Counting the levels of a sum of two powers

In the continuum in three dimensions, H = −∇² + V(r) (ħ = 1, mass ½), with V(r) = r^(2/3) − 0.2/r^(2/3). For E = 5, 4.3 and 3.5, limit the number N(ℓ) of levels below E with angular momentum ℓ, and the total Σ(2ℓ + 1)N(ℓ).

Limits and their constants are rounded outwards to the digits shown (lower ones down, upper ones up), before being turned into whole counts. The tables' limits and the percentages come from the printed numbers.

In t = ln r, N(ℓ) counts the levels of −d²/dt² − q below −λ², where λ = ℓ + ½ and q = r²(E − V). At E = 5, q = 0.2r^(4/3) + 5r² − r^(8/3), which peaks at r ≈ 7.3 and vanishes at 11.3. As q ≤ 68.76 ≤ 8.5², only ℓ ≤ 7 can count (Hardy). Each nodal interval needs its own share of ∫q₊^p dt, where q₊ = max(q, 0) (Bargmann for p = 1, otherwise Glaser–Martin–Grosse–Thirring):
∫q₊ dt ≈ 81.905, times 1/2, gives N ≤ 40.96/λ
∫q₊² dt ≈ 3809.7, times 3/16, gives N ≤ 714.4/λ³
∫q₊⁴ dt ≈ 1.2448×10⁷, times 945/8192, gives N ≤ 1436000/λ⁷
∫√q₊ dt ≈ 15.180, times 2/π, gives N ≤ 9.67, as V is monotonic (Calogero–Cohn)
Solvable wells in t, with y ∝ r^b, give both limits. Morse's c + A(2y − y²) has ⌈(√A − √(λ² − c))/|b| − ½⌉ levels. Pöschl and Teller's c + Ay/(1 + y)² has ⌈(√(A + b²/4) − 2√(λ² − c))/b − ½⌉ levels. A negative count means none. Interval arithmetic proves:
(a) Aimed at ℓ = 5, y = (r/7.3)^(3/2) allows q ≥ −12.44 + 81(2y − y²), so N ≥ ⌈5.500 − 2√(λ² + 12.44)/3⌉.
(b) Aimed at ℓ = 0, y = (r/7.3)² allows q ≥ 68(2y − y²), so N ≥ ⌈3.623 − λ/2⌉.
(c) Aimed at ℓ = 5, y = (r/6.6)⁴ allows q ≤ 18.23 + 236y/(1 + y)², so N ≤ ⌈3.373 − √(λ² − 18.23)/2⌉ for λ² > 18.23.
(d) Aimed at ℓ = 0, y = (r/7.3)^(5/4) allows q ≤ 70(2y − y²), so N ≤ ⌈6.194 − 4λ/5⌉.
The table has the three integral limits that depend on λ, which are to be rounded down, and the lettered ones, which are to be rounded up. Then come the range that all the limits prove, Calogero and Cohn's included, and the true N from a validated node count.
ℓ | p=1 | p=2 | p=4 | (a) | (b) | (c) | (d) | proved | N
0 | 81.92 | 5720 | 184000000 | 3.12 | 3.37 | none | 5.80 | 4–6 | 5
1 | 27.4 | 212 | 84100 | 2.94 | 2.87 | none | 4.994 | 3–5 | 4
2 | 16.4 | 45.8 | 2360 | 2.61 | 2.37 | none | 4.20 | 3–5 | 3
3 | 11.8 | 16.7 | 224 | 2.18 | 1.87 | none | 3.40 | 3–4 | 3
4 | 9.11 | 7.84 | 38.5 | 1.68 | 1.37 | 2.67 | 2.60 | 2–3 | 2
5 | 7.45 | 4.30 | 9.44 | 1.14 | 0.87 | 1.64 | 1.80 | 2 | 2
6 | 6.31 | 2.61 | 2.93 | 0.56 | 0.37 | 0.93 | 0.994 | 1 | 1
7 | 5.47 | 1.70 | 1.08 | −0.03 | −0.13 | 0.29 | 0.20 | 0–1 | 0
The total, 106, is bracketed by 4 + 9 + 15 + 21 + 18 + 22 + 13 = 102 and 6 + 15 + 25 + 28 + 27 + 22 + 13 + 15 = 151. For ℓ ≤ 7, Bargmann alone allows 630, and all the integrals 292. Numerically, as λ rises from ½, N drops at λ ≈ 0.62, 2.41, 4.14, 5.82 and 7.48. These have Σλ ≈ 20.47 and Σλ³ ≈ 700.8, which are 50% and 98% of their Lieb–Thirring limits, 40.96 and 714.4.

At E = 4.3, q = 0.2r^(4/3) + 4.3r² − r^(8/3), which peaks at r ≈ 5.9 and vanishes at 9.06. As q ≤ 38.16 ≤ 6.5², only ℓ ≤ 5 can count. The integrals are about 45.538, 1175.2, 1182700 and 11.342, so N ≤ 22.77/λ, 220.4/λ³, 136500/λ⁷ and 7.23.
(a) Aimed at ℓ = 4, y = (r/5.9)^(3/2) allows q ≥ −8.92 + 47(2y − y²), so N ≥ ⌈4.070 − 2√(λ² + 8.92)/3⌉.
(b) Aimed at ℓ = 0, y = (r/5.6)^(3/2) allows q ≥ −3.25 + 38(2y − y²), so N ≥ ⌈3.609 − 2√(λ² + 3.25)/3⌉.
(c) Aimed at ℓ = 4, y = (r/5.5)⁴ allows q ≤ 12.83 + 108y/(1 + y)², so N ≤ ⌈2.146 − √(λ² − 12.83)/2⌉ for λ² > 12.83.
(d) Aimed at ℓ = 0, y = (r/5.9)^(5/4) allows q ≤ 39(2y − y²), so N ≤ ⌈4.496 − 4λ/5⌉.
ℓ | p=1 | p=2 | p=4 | (a) | (b) | (c) | (d) | proved | N
0 | 45.6 | 1770 | 17500000 | 2.05 | 2.36 | none | 4.10 | 3–5 | 3
1 | 15.2 | 65.4 | 7990 | 1.84 | 2.04 | none | 3.30 | 3–4 | 3
2 | 9.11 | 14.2 | 224 | 1.47 | 1.55 | none | 2.50 | 2–3 | 2
3 | 6.51 | 5.15 | 21.3 | 1.002 | 0.98 | none | 1.70 | 2 | 2
4 | 5.06 | 2.42 | 3.66 | 0.46 | 0.37 | 0.79 | 0.90 | 1 | 1
5 | 4.14 | 1.33 | 0.90 | −0.11 | −0.25 | 0.06 | 0.10 | 0 | 0
The total, 45, is bracketed by 3 + 9 + 10 + 14 + 9 = 45 and 5 + 12 + 15 + 14 + 9 = 55.

At E = 3.5, q = 0.2r^(4/3) + 3.5r² − r^(8/3), which peaks at r ≈ 4.3 and vanishes at 6.71. As q ≤ 17.23 ≤ 4.5², only ℓ ≤ 3 can count. The integrals are about 20.625, 240.13, 49231 and 7.6619, so N ≤ 10.32/λ, 45.03/λ³, 5680/λ⁷ and 4.88.
(a) Aimed at ℓ = 2, y = (r/4.3)^(3/2) allows q ≥ −2.9 + 20(2y − y²), so N ≥ ⌈2.481 − 2√(λ² + 2.9)/3⌉.
(b) Aimed at ℓ = 0, y = (r/4.1)^(3/2) allows q ≥ −1.47 + 17(2y − y²), so N ≥ ⌈2.248 − 2√(λ² + 1.47)/3⌉.
(c) Aimed at ℓ = 2, y = (r/4.3)^(5/4) allows q ≤ 0.24 + 17(2y − y²), so N ≤ ⌈2.799 − 4√(λ² − 0.24)/5⌉.
(d) Aimed at ℓ = 0, y = (r/4.1)^(5/4) allows q ≤ 18(2y − y²), so N ≤ ⌈2.895 − 4λ/5⌉.
ℓ | p=1 | p=2 | p=4 | (a) | (b) | (c) | (d) | proved | N
0 | 20.7 | 361 | 728000 | 1.29 | 1.37 | 2.72 | 2.50 | 2–3 | 2
1 | 6.88 | 13.4 | 333 | 0.96 | 0.96 | 1.67 | 1.70 | 1–2 | 2
2 | 4.13 | 2.89 | 9.31 | 0.46 | 0.39 | 0.84 | 0.90 | 1 | 1
3 | 2.95 | 1.06 | 0.89 | −0.12 | −0.23 | 0.03 | 0.10 | 0 | 0
The total, 13, is bracketed by 2 + 3 + 5 = 10 and 3 + 6 + 5 = 14.